Sums of squares for the gap of a spin-2 chain with a deformed double valence bond

On an infinite chain with the spin-2 states |2⟩, |1⟩, |0⟩, |−1⟩, |−2⟩, Ω has amplitudes ⋯A(s₁)A(s₂)⋯, where
A(2) = [[0,0,2], [0,0,0], [0,0,0]]
A(1) = [[0,3,0], [0,0,−3], [0,0,0]]
A(0) = [[1,0,0], [0,−2,0], [0,0,1]]
A(−1) = [[0,0,0], [−1,0,0], [0,1,0]]
A(−2) = [[0,0,0], [0,0,0], [1,0,0]]
In H = Σhᵢ, each h projects 2 adjacent sites on the kernel of their density matrix in Ω. Bound the bulk gap Δ.

All bounds are rounded outwards (lower ones down, upper ones up). The percentage after “at least” comes from the printed bounds, and is rounded down.

The entries of A(s₁)A(s₂) give the 2-site states that occur in Ω:
(1,1): 2|2,−2⟩ − 3|1,−1⟩ + |0,0⟩
(1,2): 2|2,−1⟩ − 6|1,0⟩ + 3|0,1⟩
(1,3): 2|2,0⟩ − 9|1,1⟩ + 2|0,2⟩
(2,1): −3|1,−2⟩ + 2|0,−1⟩ − |−1,0⟩
(2,2): −3|1,−1⟩ + 4|0,0⟩ − 3|−1,1⟩
(2,3): −3|1,0⟩ + 6|0,1⟩ − 2|−1,2⟩
(3,1): |0,−2⟩ − |−1,−1⟩ + |−2,0⟩
(3,2): |0,−1⟩ − 2|−1,0⟩ + 3|−2,1⟩
(3,3): |0,0⟩ − 3|−1,1⟩ + 2|−2,2⟩
They span 9 of 25 dimensions. Products of length 2 span all 3×3 matrices and 3 sites have exactly 9 zero-energy states. So on any longer stretch those differ only by their end indices, and Ω is the infinite chain's only one. The range of h, split into the parts P that it does not mix, is the orthogonal complement, spanned by these orthogonal vectors (squared norms in brackets):
P₁: φ₁ = |2,2⟩ (1); φ₂ = |2,1⟩ (1); φ₃ = |1,2⟩ (1); φ₄ = |−1,−2⟩ (1); φ₅ = |−2,−1⟩ (1); φ₆ = |−2,−2⟩ (1)
P₂: φ₇ = |2,0⟩ − |0,2⟩ (2); φ₈ = 9|2,0⟩ + 4|1,1⟩ + 9|0,2⟩ (178)
P₃: φ₉ = 3|2,−1⟩ + 2|1,0⟩ + 2|0,1⟩ + 3|−1,2⟩ (26); φ₁₀ = 9|2,−1⟩ + 2|1,0⟩ − 2|0,1⟩ − 9|−1,2⟩ (170)
P₄: φ₁₁ = 3|2,−2⟩ + 2|1,−1⟩ − 2|−1,1⟩ − 3|−2,2⟩ (26); φ₁₂ = 3|2,−2⟩ + 4|1,−1⟩ + 6|0,0⟩ + 4|−1,1⟩ + 3|−2,2⟩ (86)
P₅: φ₁₃ = |1,−2⟩ + |0,−1⟩ − |−1,0⟩ − |−2,1⟩ (4); φ₁₄ = |1,−2⟩ + 3|0,−1⟩ + 3|−1,0⟩ + |−2,1⟩ (20)
P₆: φ₁₅ = |0,−2⟩ + |−1,−1⟩ (2); φ₁₆ = |0,−2⟩ − |−1,−1⟩ − 2|−2,0⟩ (6)

The transfer map E(X) = ΣA(s)XA(s)ᵀ is [[1,9,4], [1,4,9], [1,1,1]] on X₁₁,X₂₂,X₃₃, [[−2,−9], [−1,−2]] on X₁₂,X₂₃ (likewise transposed) and 1 on X₁₃ (likewise transposed). From (x + 5)²(x − 1)⁴(x³ − 6x² − 13x − 55) = 0 its top eigenvalue is λ = 8.347, with left eigenvector L = diag(1, 3.057, 4.290) and right R = diag(1, 0.7127, 0.2331). The next in modulus is −5, so the correlation length is 1.95.

Upper bound. Superpose, with phases zˣ = e^(ikx), the states in which site x has B in place of A, where B(2) = 2e₂₃, B(1) = e₁₁ + 3e₂₂ − 2e₃₃, B(0) = −e₃₂, B(−1) = 0, B(−2) = 0 in matrix units eᵢⱼ. A term of H feels only the copies with B under it, and each φ with N ≠ 0 contributes (from unrounded λ, L and R, here and below):
φ | N = ⟨φ|BA + zAB⟩ | tr(N†LNR)/‖φ‖²
φ₂ | −4ze₁₃ | 3.7299
φ₃ | (2+6z)e₁₃ | 9.3248 + 5.5949 cos k
φ₇ | −2ze₁₂ + (2+4z)e₂₃ | 8.5525 + 5.7017 cos k
φ₈ | (12+18z)e₁₂ + (−18−12z)e₂₃ | 3.7477 + 3.4595 cos k
φ₉ | (2+2z)e₁₁ + (−6−6z)e₂₂ + (2+2z)e₃₃ | 6.6494 + 6.6494 cos k
φ₁₀ | (2−2z)e₁₁ + (6+18z)e₂₂ + (−10−14z)e₃₃ | 6.4025 + 4.3686 cos k
φ₁₁ | 2ze₂₁ + (−4−6z)e₃₂ | 6.5849 + 5.6442 cos k
φ₁₂ | (−6−4z)e₂₁ + (4+6z)e₃₂ | 3.6972 + 3.4128 cos k
φ₁₃ | (−1−z)e₃₁ | 2.1448 + 2.1448 cos k
φ₁₄ | (1+z)e₃₁ | 0.42896 + 0.42896 cos k
The sum 51.26 + 37.40 cos k, over λ²tr(LR) = 291.2, is the energy per site: 0.04760 at k = π. Copies 0,1,2,3 sites apart overlap by 0.875, −0.233, 0.121, −0.0745, and the Fourier sum of all overlaps is the squared norm per site, 1.952. So Δ ≤ 0.0244. The single mode Σₓe^(ikx)(Oₓ − ⟨O⟩)Ω with O = |1⟩⟨0| and k = π gives 0.137. Optimizing B on 1, 2, 3 sites (36, 180, 900 parameters, 4 s) gives Δ ≤ 0.0231, 0.0183, 0.0177 at k = π.

Lower bounds. Let εₘ be the least nonzero level of m consecutive terms with open ends. Terms more than 1 apart commute, so their products are ≥ 0, and ‖h‖ ≤ 1. Squaring the block and adding its translates, as Knabe did, then gives Δ ≥ (mεₘ − 1)/(m − 1), which no length below makes positive. More flexibly, a semidefinite program makes Σᵢⱼhᵢhⱼ/(m − |i − j|) − γΣhᵢ/m + Y⊗1 − 1⊗Y ≥ 0 on the block, where Y acts on the excited states of m − 1 terms, within each class of strings that they connect. Over all translates Y cancels and only distant products are missing, so H² ≥ γH and Δ ≥ γ.
m | largest matrix | εₘ ≥ | unknowns in Y | γ | seconds
2 | 19 | 0.0443 | 21 | fails (≈ −0.87) | 0.04
3 | 85 | 0.0356 | 768 | fails (≈ −0.055) | 0.9
4 | 381 | 0.0265 | – | not run | 0.7

So Δ ≤ 0.0177, and none of these lower bounds is positive. The level ε₄ exceeds Δ by at least 49%. A ring of 6 sites has gap 0.0152 (uncertified).